Sums of squares for a spin-½ chain with XXZ, ZXX, XZ and ZX terms

Each site n ∈ ℤ has a spin ½, with Pauli matrices Xₙ, Yₙ, Zₙ, and

H = Σₙ [XₙXₙ₊₁Zₙ₊₂ + ZₙXₙ₊₁Xₙ₊₂ − XₙZₙ₊₁ − ZₙXₙ₊₁].

Bound the ground-state energy per site, e, by writing H as a constant plus squares.

Bounds are rounded outwards (lower ones down, upper ones up), but values after ≈ are rounded to the nearest. Gaps come from the printed numbers.

Term by term, e ≥ −4. Anticommuting terms do better, with a term shared among its translates where that helps: (0.5X₁X₂Z₃ − X₁Z₂ + 0.5X₂X₃Z₄)² = 1.5 and (0.5Z₁X₂X₃ + 0.5Z₂X₃X₄ − Z₃X₄)² = 1.5, so e ≥ −√1.5 − √1.5 ≥ −2.450.

A square A†A has a nonnegative mean, and a Pauli string's lies in [−1, 1]. Write ≃ for equality once summed over translates.
A = 7 + Z₂ − 3X₁Z₂ − 3X₂Z₃ + 2X₁X₂Z₃ + 4X₂X₃Z₄ has A†A = 88 − 18X₁ + 14Z₂ − 42X₁Z₂ − 42X₂Z₃ + 28X₁X₂Z₃ + 56X₂X₃Z₄ ≃ 88 − 18X₁ + 14Z₁ − 84X₁Z₂ + 84X₁X₂Z₃.
B = 7 + 2X₃ − 3Z₂X₃ − 3Z₃X₄ + 3Z₁X₂X₃ + 2Z₃X₄X₅ has B†B = 84 − 12Z₂ + 28X₃ − 12X₅ + 12Z₁X₂ − 42Z₂X₃ − 42Z₃X₄ + 42Z₁X₂X₃ + 28Z₃X₄X₅ ≃ 84 + 16X₁ − 12Z₁ − 72Z₁X₂ + 70Z₁X₂X₃.
The summand of H is then ≃ (1/84) A†A + (1/72) B†B − 31/14 − (1/126) X₁ + (1/36) Z₁X₂X₃, so e ≥ −31/14 − 1/126 − 1/36 = −9/4 ≈ −2.2500.

Matrix-product states of bond dimension χ give e ≤ −2.011 (χ = 2), −2.029 (χ = 4) and −2.031 (χ = 8 to 32). From its unrounded means, the best has ⟨A†A⟩ = 8.2 and ⟨B†B⟩ = 6.6. With their weights these contribute 0.098 + 0.092 = 0.190 to its excess of about 0.219 over −9/4, and the leftover strings the rest. The best product state found has −1.739, which puts the correlation energy at about 0.292. Gaps to −2.031 below are fractions of that.

A semidefinite program finds the best squares built from all strings, of limited length, in a window of sites, with leftover terms of H bounded by their size:

most factors | most sites spanned | window | strings | e ≥ | gap | time
1 | 1 | 4 | 13 | −4 | 674% | 0.02 s
1 | 1 | 12 | 37 | −4 | 674% | 0.03 s
2 | 2 | 4 | 40 | −2.197 | 57% | 0.04 s
2 | 2 | 10 | 112 | −2.119 | 30% | 0.4 s
2 | 3 | 6 | 100 | −2.058 | 9.2% | 0.2 s
3 | 3 | 4 | 112 | −2.085 | 18% | 0.2 s
3 | 3 | 6 | 208 | −2.051 | 6.8% | 3 s
2 | 3 | 10 | 184 | −2.044 | 4.5% | 3 s

So −2.044 ≤ e ≤ −2.031. The lower bound comes from the row (2, 3, 10), by a separate certificate that is not printed. The row (2, 3, 6) falls from −2.058 to −2.069 when the squares may not use Xₙ anywhere, −2.064 without Zₙ, −2.063 without ZₙXₙ₊₁, −2.063 without XₙZₙ₊₁, −2.062 without YₙXₙ₊₁, −2.062 without XₙYₙ₊₁, −2.061 without XₙXₙ₊₁ and −2.060 without ZₙZₙ₊₁. Other strings, which it uses no more than these, were not tested.

uncertified mean | best row's optimum | trial state
XₙXₙ₊₁Zₙ₊₂ | −0.461 | −0.447
ZₙXₙ₊₁Xₙ₊₂ | −0.461 | −0.447
XₙZₙ₊₁ | 0.561 | 0.569
ZₙXₙ₊₁ | 0.561 | 0.569
Xₙ | −0.652 | −0.681
Zₙ | −0.445 | −0.480